Two-mode Dicke model of 20 + 50 qubits

Qubits with Pauli matrices X, Y, Z form groups of N = 20 and 50, and Σₛ sums over group s. They couple to two untruncated modes through q = a + a†, q′ = b + b† and yₛ = ΣₛXᵢ/√Nₛ. In units of a's quantum,
H = a†a + b†b + 0.25Σ₁Zᵢ + 0.75Σ₂Zᵢ + 0.25qy₁ + 0.3qy₂ − 0.25q′y₁ + 0.5q′y₂.
Enclose the ground energy E over all spin sectors, and ⟨q²⟩.

Bounds are rounded outwards (lower ones down, upper ones up), and product states' energies are rounded up. Gaps come from the printed numbers.

With |A|² = A†A, a†a = |a − a†|²/4 + q²/4 − 1/2, so the commuting coordinates x = (q, q′, y₁, y₂) have the potential xᵀKx/4, with K = [1, 0, 0.5, 0.6; 0, 1, −0.5, 1; 0.5, −0.5, 0, 0; 0.6, 1, 0, 0]. The qubits' splittings are Δ = 0.5, 1.5. If each group were an oscillator (Holstein–Primakoff), the squared frequencies would be the eigenvalues of diag(1, 1, 0.5, 1.5)(K + diag(0, 0, 0.5, 1.5)), so z⁴ − 4.5z³ + 4.2725z² − 0.2625z − 0.03 = 0 and z ≈ −0.0574, 0.132, 1.24, 3.19. A negative root means that ⟨X⟩ = 0 is unstable at large N, so there is no estimate. A product state with ⟨X⟩ = 0.661, −0.348, and each mode in its best Gaussian state, gives E ≤ −42.786. Ritz's method on 19968 permutation-symmetric states about it gives E ≤ −43.018, a gain of C ≈ 0.232.

From below, subtract |A|²/4 for one operator A on each mode and each qubit, as if the ground state were a Gaussian in x.
For a: A = (a − a†) + 0.92q − 0.08q′ + 0.35y₁ + 0.29y₂. Its commutator leaves (0.92 − 1)/2 = −0.04.
For b: A = (b − b†) − 0.08q + 0.76q′ − 0.55y₁ + 0.51y₂. Its commutator leaves (0.76 − 1)/2 = −0.12.
For a qubit of group 1: A = −icY + 0.82(X − y₁/√20) + (0.17q − 0.27q′ + 0.45y₁ + 0.06y₂)/√20. Its own X has the weight 0.82 + (0.45 − 0.82)/20 = 0.8015, so c = 0.5/0.8015 ≈ 0.62383 makes the commutator supply 0.25Z. In the sum over the group, Σ(X − y/√N)² = N − y² and its cross terms cancel, so the group costs 20(c² + 0.82²)/4 ≤ 5.308.
For a qubit of group 2: A = −icY + 1.27(X − y₂/√50) + (0.32q + 0.57q′ + 0.14y₁ + 1.11y₂)/√50. Its own X has the weight 1.27 + (1.11 − 1.27)/50 = 1.2668, so c = 1.5/1.2668 ≈ 1.184086, and the cost is 50(c² + 1.27²)/4 ≤ 37.687.
Let W's rows be the linear forms in x that end each A. What is left of K is
K + diag(0, 0, 0.82², 1.27²) − WᵀW = [0.0159, −0.0021, 0.0127, 0.0086; −0.0021, 0.0182, −0.0123, 0.0191; 0.0127, −0.0123, 0.0253, −0.0034; 0.0086, 0.0191, −0.0034, 0.033].
That is positive semidefinite, with the nonzero pivots 0.016, 0.018, 0.0089, 0.0052, so E ≥ −0.04 − 0.12 − 5.308 − 37.687 = −43.155.

With more digits, and with parts of W left out:
restriction | lower bound | gap/C | time
no x in the modes' A (adiabatic) | −43.787 | 3.3 | 10 ms
W diagonal | −44.311 | 5.6 | 10 ms
no q or q′ in the qubits' A | −43.396 | 1.6 | 10 ms
no y in the modes' A | −43.454 | 1.9 | 10 ms
no restriction | −43.116 | 0.42 | 10 ms

Re-optimized squares give H + 0.05q² ≥ −43.054 and H − 0.05q² ≥ −43.195. Subtracting E ≤ −43.018 and dividing shows −0.72 ≤ ⟨q²⟩ ≤ 3.54 in the ground state, where a's vacuum has 1. The lower end is trivial.

With one thing changed, and C taken afresh in each row:
change | product state's ⟨X⟩ | its energy | oscillator estimate | E | gap/C
mode–qubit couplings × 0.25 | 0, 0 | −42.5000000 | −42.5139800 | [−42.5139750, −42.5139727] | 1.6e-4
× 0.5 | 0, 0 | −42.500000 | −42.559725 | [−42.559601, −42.559564] | 6.2e-4
× 0.75 | 0, 0 | −42.50000 | −42.65593 | [−42.65463, −42.65413] | 0.0032
× 1.5 | 0.96, −0.895 | −60.064 | unstable | [−60.278, −60.109] | 3.8
× 2 | 0.988, −0.968 | −95.759 | unstable | [−95.900, −95.775] | 7.8
each N × 4 | 0.661, −0.348 | −171.145 | unstable | [−171.477, −171.367] | 0.50
each N × 20 | 0.661, −0.348 | −855.729 | unstable | [−856.060, −855.948] | 0.51